Confining the equilibrium size of ¹Ag in two electrons on charges 1/3, 1, 1/3 and 1 (60° rhombus)

Two electrons move in the continuum around fixed point charges: X(1), X(2), X(3) and X(4) go round a rhombus of side R, whose angle at X(1) is 60°. In atomic units Ĥ = h₁ + h₂ + 1/r₁₂ + C/R, with h = −∇²/2 − (1/3)/r_X(1) − 1/r_X(2) − (1/3)/r_X(3) − 1/r_X(4). Here C/R is the centres' exact repulsion, so C is 4·(1/3)/1 + 1/1 + (1/9)/1.732 ≈ 2.397. The point group is D2h, with X(1) at (0.87, 0, 0)R, X(2) at (0, 0.50, 0)R, X(3) at (−0.87, 0, 0)R and X(4) at (0, −0.50, 0)R. E(R) is the lowest level in ¹Ag (totally symmetric). Where is its minimum, with the shape held fixed?

Bounds are rounded outwards (lower ones down, upper ones up), C is rounded down in the bound for small R, and each chord's constant term comes from its rounded slope. Gaps and percentages come from the printed numbers, and the gaps are rounded up.

At each size, h is replaced by certified lower bounds on its levels, and 1/r₁₂ by the smaller (Q r₁₂ Q)⁻¹ on a set Q of orbital pairs. That is Bazley's lower bound on E, and it also gives a ρ below the next level. A normalized ψ of K correlated Gaussians gives the upper bound λ, with residual r = (Ĥ − λ)ψ. For a shift c that makes Ĥ + c positive, (Ĥ − E)(Ĥ − ρ)/(Ĥ + c) ≥ 0. This weighted form of Temple's inequality puts E within the gap μ(ρ + c)/(ρ − λ) of λ, for a certified μ ≥ ⟨r|(Ĥ + c)⁻¹|r⟩, rounded up far enough to cover the rounding of λ. An uncertified scan with a small basis locates the well and guides the choice of sizes. At R = 1.77, where ρ = −0.477 and c = 3.546:

K | λ | weighted gap
8 | −1.1224 | 0.00686·3.069/0.6454 ≤ 0.0327
16 | −1.12464 | 0.00129·3.069/0.64764 ≤ 0.00612
32 | −1.125106 | 0.000169·3.069/0.648106 ≤ 0.000801
64 | −1.1251660 | 1.89×10⁻⁵·3.069/0.6481660 ≤ 0.0000895
128 | −1.12517201 | 1.75×10⁻⁶·3.069/0.64817201 ≤ 0.00000829
256 | −1.12517252 | 2.51×10⁻⁷·3.069/0.64817252 ≤ 0.00000119

The well's lowest upper bound is U = −1.12517252, at R = 1.77. Other sizes, each with its own c, can do with fewer Gaussians where they lie well above that:

R | Bazley | ρ | K | λ | weighted gap | best lower bound L | seconds
0.6 | −0.1010 | 1.092 | 8 | −0.0568 | 0.00731·5.897/1.1488 ≤ 0.0376 | −0.0944 | 4.3
1.2 | −1.0687 | −0.215 | 16 | −1.03762 | 0.00117·3.688/0.82262 ≤ 0.00525 | −1.04287 | 4.4
1.59 | −1.1423 | −0.429 | 64 | −1.1198983 | 1.65×10⁻⁵·3.164/0.6908983 ≤ 0.0000756 | −1.1199739 | 10
1.715 | −1.1475 | −0.462 | 128 | −1.12477375 | 1.69×10⁻⁶·3.041/0.66277375 ≤ 0.00000776 | −1.12478151 | 31
1.752 | −1.1471 | −0.472 | 256 | −1.12514115 | 2.43×10⁻⁷·3.06/0.65314115 ≤ 0.00000114 | −1.12514229 | 120
1.762 | −1.1469 | −0.475 | 256 | −1.12516991 | 2.37×10⁻⁷·3.065/0.65016991 ≤ 0.00000112 | −1.12517103 | 110
1.77 | −1.1469 | −0.477 | 256 | −1.12517252 | 2.51×10⁻⁷·3.069/0.64817252 ≤ 0.00000119 | −1.12517371 | 130
1.772 | −1.1468 | −0.478 | 256 | −1.12517040 | 2.68×10⁻⁷·3.07/0.64717040 ≤ 0.00000128 | −1.12517168 | 110
1.78 | −1.1467 | −0.480 | 256 | −1.12515104 | 2.20×10⁻⁷·3.074/0.64515104 ≤ 0.00000105 | −1.12515209 | 110
1.81 | −1.1460 | −0.487 | 128 | −1.12492886 | 1.73×10⁻⁶·2.889/0.63792886 ≤ 0.00000784 | −1.12493670 | 28
1.92 | −1.1418 | −0.513 | 64 | −1.122376 | 2.09×10⁻⁵·2.939/0.609376 ≤ 0.000101 | −1.122477 | 9.6
2.3 | −1.1144 | −0.565 | 32 | −1.101099 | 0.000183·2.613/0.536099 ≤ 0.000892 | −1.101991 | 7.1
3.5 | −1.0317 | −0.690 | 8 | −1.0219 | 0.00575·2.366/0.3319 ≤ 0.0410 | −1.0317 | 4.5
6.3 | −0.9920 | −0.704 | 8 | −0.99030 | 0.00106·2.496/0.28630 ≤ 0.00925 | −0.9920 | 4.9
12 | −0.9951 | −0.659 | 8 | −0.99441 | 0.000658·2.722/0.33541 ≤ 0.00534 | −0.9951 | 6.3
22 | −0.9978 | −0.651 | 8 | −0.99681 | 0.000654·2.821/0.34581 ≤ 0.00534 | −0.9978 | 4.1
40 | −0.9999 | −0.634 | 8 | −0.99812 | 0.000654·2.887/0.36412 ≤ 0.00519 | −0.9999 | 7.7

Scaling lengths by R turns R²Ĥ into a kinetic energy plus R times a fixed potential, so R²E is concave and lies above its chords. Between sizes a and b, R²(E − U) is therefore at least its own chord less |U|(R − a)(b − R). Give each size with L > U the reach w = R√((L − U)/|U|), rounded down. By Cauchy–Schwarz, E stays above U between two sizes whose reaches add up to more than the step between them:

R | L − U | w | w + next w, against the step
0.6 | 1.03077252 | 0.574 | 0.898 > 0.6
1.2 | 0.08230252 | 0.324 | 0.432 > 0.39
1.59 | 0.00519862 | 0.108 | 0.1399 > 0.125
1.715 | 0.00039101 | 0.0319 | 0.04098 > 0.037
1.752 | 0.00003023 | 0.00908 | 0.0111 > 0.01
1.762 | 0.00000149 | 0.00202 | —
1.77 | −0.00000119 | no reach | —
1.772 | 0.00000084 | 0.00153 | 0.00911 > 0.008
1.78 | 0.00002043 | 0.00758 | 0.03378 > 0.03
1.81 | 0.00023582 | 0.0262 | 0.1201 > 0.11
1.92 | 0.00269552 | 0.0939 | 0.4239 > 0.38
2.3 | 0.02318152 | 0.33 | 1.33 > 1.2
3.5 | 0.09347252 | 1 | 3.16 > 2.8
6.3 | 0.13317252 | 2.16 | 6.24 > 5.7
12 | 0.13007252 | 4.08 | 11.48 > 10
22 | 0.12737252 | 7.4 | 20.7 > 18
40 | 0.12527252 | 13.3 | —

For small R, uniting the centres and dropping the electrons' repulsion (1s², charge 8/3) gives E ≥ −64/9 + 2.3974/R, which is at least −1.12 up to R = 0.4. Its reach there is 0.0271, and 0.6011 > 0.2 joins it to R = 0.6. For large R, the lowest level of h is above −0.5417 at R = 40 and never falls on stretching (Lieb and Simon), so from there on E ≥ −1.0834 > U. Over all R, then, E is lowest between R = 1.762 and 1.772 (±0.28%). The chords there, rounded down to R²E ≥ 3.51096515 − 3.97515360R and 3.52339869 − 3.98217820R, keep E above −1.1251783 and −1.1251738, so that minimum is in [−1.1251783, −1.12517252]. E is at least −0.9920 at R = 6.3 and down to −0.99812 or less at 40, so a barrier separates the well from the latter size. Scaling a trial function of kinetic energy T from its own size a gives E(R) ≤ T(a/R)² + (λ − T)(a/R). That is weakest between R = 6.3 and 12, where T = 0.9947 and 0.9997, and keeps E below −0.895 all the way. So the barrier is between 0.13317252 and 0.2301783 high. The minimum is between 0.12517252 and 0.1251783 below separated centres with one 1s electron on a charge 1 and one 1s electron on another charge 1 (−1/2 − 1/2 = −1), a depth known to ±0.0023%. Other ways of breaking up, or of changing shape, may lie lower. Bazley's bounds alone first exceed U at R = 1.2 and 2.3, going outwards.